Ground-state bootstrap of a ring of quartic oscillators

On the whole of ℝ⁴, with ħ = 1, H = ½(p_x² + p_y² + p_z² + p_w²) + V and
  V = (x² + y² + z² + w²) + (x⁴ + y⁴ + z⁴ + w⁴) + 0.5(xw + xy + yz + zw) − 0.1x².
Bound the ground energy E₀ on both sides.

Bounds, including derived ones, are rounded outwards (lower ones down, upper ones up). Widths, growth factors and percentages come from the printed numbers, and keep two significant digits.

Expanded, V = x⁴ + y⁴ + z⁴ + w⁴ + 0.9x² + 0.5xy + 0.5xw + y² + 0.5yz + z² + 0.5zw + w². The ground state is invariant under (x, y, z, w) → (−x, −y, −z, −w) and (y, w) → (w, y). The partial derivatives of V are
  V_x = 4x³ + 1.8x + 0.5y + 0.5w
  V_y = 4y³ + 0.5x + 2y + 0.5z
  V_z = 4z³ + 0.5y + 2z + 0.5w
  V_w = 4w³ + 0.5x + 0.5z + 2w
Stationarity, ⟨[H, O]⟩ = 0, gives
  O = xp_x: ⟨p_x²⟩ = 4⟨x⁴⟩ + 1.8⟨x²⟩ + 0.5⟨xy⟩ + 0.5⟨xw⟩
  O = yp_y: ⟨p_y²⟩ = 4⟨y⁴⟩ + 0.5⟨xy⟩ + 2⟨y²⟩ + 0.5⟨yz⟩
  O = zp_z: ⟨p_z²⟩ = 4⟨z⁴⟩ + 0.5⟨yz⟩ + 2⟨z²⟩ + 0.5⟨zw⟩
  O = xp_y − yp_x: −4⟨x³y⟩ + 4⟨xy³⟩ + 0.5⟨x²⟩ + 0.2⟨xy⟩ + 0.5⟨xz⟩ − 0.5⟨y²⟩ − 0.5⟨yw⟩ = 0
  O = xp_z − zp_x: −4⟨x³z⟩ + 4⟨xz³⟩ + 0.5⟨xy⟩ + 0.2⟨xz⟩ + 0.5⟨xw⟩ − 0.5⟨yz⟩ − 0.5⟨zw⟩ = 0
  O = xp_w − wp_x: −4⟨x³w⟩ + 4⟨xw³⟩ + 0.5⟨x²⟩ + 0.5⟨xz⟩ + 0.2⟨xw⟩ − 0.5⟨yw⟩ − 0.5⟨w²⟩ = 0
So E₀ = ⟨ε⟩, with ε = 3x⁴ + 3y⁴ + 3z⁴ + 3w⁴ + 1.8x² + xy + xw + 2y² + yz + 2z² + zw + 2w².

Every state has ⟨O†O⟩ ≥ 0, and the ground state also has ⟨O†[H, O]⟩ ≥ 0, as O cannot lower its energy. For O = ∂_x + W, with a polynomial W, these are ⟨P⟩ ≥ 0 and ⟨N⟩ ≥ 0, where
  P = xV_x + W² − W_x, N = ½V_xx − 2WV_x + 0.5|∇W|², and likewise in the other variables.

From below:
  O = ∂_x + 1.7x + 0.14y − 0.01z + 0.14w: P₁ = 4x⁴ + 4.69x² + 0.976xy − 0.034xz + 0.976xw + 0.0196y² − 0.0028yz + 0.0392yw + 0.0001z² − 0.0028zw + 0.0196w² − 1.7
  O = ∂_y + 0.14x + 1.8y + 0.14z − 0.01w: P₂ = 4y⁴ + 0.0196x² + 1.004xy + 0.0392xz − 0.0028xw + 5.24y² + 1.004yz − 0.036yw + 0.0196z² − 0.0028zw + 0.0001w² − 1.8
  O = ∂_z − 0.01x + 0.14y + 1.8z + 0.14w: P₃ = 4z⁴ + 0.0001x² − 0.0028xy − 0.036xz − 0.0028xw + 0.0196y² + 1.004yz + 0.0392yw + 5.24z² + 1.004zw + 0.0196w² − 1.8
  O = ∂_w + 0.14x − 0.01y + 0.14z + 1.8w: P₄ = 4w⁴ + 0.0196x² − 0.0028xy + 0.0392xz + 1.004xw + 0.0001y² − 0.0028yz − 0.036yw + 0.0196z² + 1.004zw + 5.24w² − 1.8
  ε − 0.5P₁ − 0.5P₂ − 0.5P₃ − 0.5P₄ = x⁴ + y⁴ + z⁴ + w⁴ − 0.56465x² + 0.0128xy − 0.0042xz + 0.0128xw − 0.63965y² − 0.0012yz − 0.0032yw − 0.63965z² − 0.0012zw − 0.63965w² + 3.55
This is 3.13 plus a sum of squares, whose exact Gram matrix has size 11.
Hence E₀ ≥ 3.13.

From above:
  O = ∂_x + 2.6x: N₅ = −20.8x⁴ − 3.36x² − 2.6xy − 2.6xw + 4.28
  O = ∂_y + 2.6y: N₆ = −20.8y⁴ − 2.6xy − 4.4y² − 2.6yz + 4.38
  O = ∂_z + 2.6z: N₇ = −20.8z⁴ − 2.6yz − 4.4z² − 2.6zw + 4.38
  O = ∂_w + 2.6w: N₈ = −20.8w⁴ − 2.6xw − 2.6zw − 4.4w² + 4.38
  −ε − 0.2N₅ − 0.2N₆ − 0.2N₇ − 0.2N₈ = 1.16x⁴ + 1.16y⁴ + 1.16z⁴ + 1.16w⁴ − 1.128x² + 0.04xy + 0.04xw − 1.12y² + 0.04yz − 1.12z² + 0.04zw − 1.12w² − 3.484
This is −4.68 plus a sum of squares, whose exact Gram matrix has size 9.
Hence E₀ ≤ 4.68.

Give weight 1 to x, y, z and w and weight 2 to each momentum. Both conditions, for all O up to a total weight, and stationarity, for products of two such O, form a semidefinite program in the moments. Its least and greatest ⟨H⟩ bound E₀, and its duals are checked exactly. The width between the bounds is relative to the zero-point energy, E₀ − min V ≈ 3.67.

constraints | free moments | lower | upper | width | seconds
⟨V⟩ with position moments only | 29 | −0.0001 | none | — | 0.04
weight 2, without ⟨O†[H, O]⟩ ≥ 0 | 26 | 3.16 | none | — | 0.06
weight 2 (19 operators) | 26 | 3.16 | 4.52 | 0.37 | 0.09
weight 3 (55 operators) | 88 | 3.6656 | 3.707 | 0.011 | 0.8
weight 4 (140 operators) | 228 | 3.6683014 | 3.66870 | 1.1×10⁻⁴ | 15

Trial states give E₀ ≤ 3.682 (Hartree product) and E₀ ≤ 3.6683104 (15 oscillator states a variable). The bootstrap's upper bound passes the first at weight 4.

With constraints left out at weight 3, each bound's distance from the opposite end of the best interval, [3.6683014, 3.6683104], grows by the factor in brackets:

restriction | lower | upper
no O above weight 2 mixes variables | 3.6651 (×1.2) | 3.709 (×1.1)
no O above weight 2 mixes three variables | 3.6655 (×1.0) | 3.707 (×1.0)
⟨O†[H, O]⟩ ≥ 0 only to weight 2, stationarity kept | 3.16 (×190) | 4.52 (×22)
no O of weight 3 acts on x | 3.53 (×51) | 3.92 (×6.5)
no O of weight 3 acts on y or w | 3.41 (×95) | 4.11 (×11)

The same constraints bound other means. The further columns are uncertified.

mean of | certified at weight 3 | a loose optimum at weight 2, without ⟨O†[H, O]⟩ ≥ 0 | Hartree product state
x² | [0.2347, 0.2411] | 0.30 | 0.24
y² | [0.2308, 0.2367] | 0.29 | 0.23
z² | [0.2308, 0.2366] | 0.29 | 0.23
xy | [−0.0155, −0.0112] | −0.025 | 0 within 10⁻⁴
zw | [−0.0150, −0.0110] | −0.024 | 0 within 10⁻⁴
yw | [−0.0002, 0.0046] | 0.0059 | 0 within 10⁻⁴
x⁴ | [0.1594, 0.1656] | 0.087 | 0.16
p_x² | [1.058, 1.075] | 0.86 | 1.06

The covariance of x and y is in [−0.0155, −0.0112], so they are anticorrelated. O = x − 0.8y + 0.75z − 0.8w − 0.09x³ + 0.01x²y + 0.01x²w has zero mean, ⟨O[H, O]⟩ ≤ 1.3598 and ⟨O²⟩ ≥ 0.7008, so E₁ − E₀ ≤ 1.941 (diagonalization gives 1.876). A Gaussian with variances 0.23, 0.23, 0.23 and 0.23 gives E₀ ≤ 3.7058, above the best upper bound by 1.0% of the zero-point energy.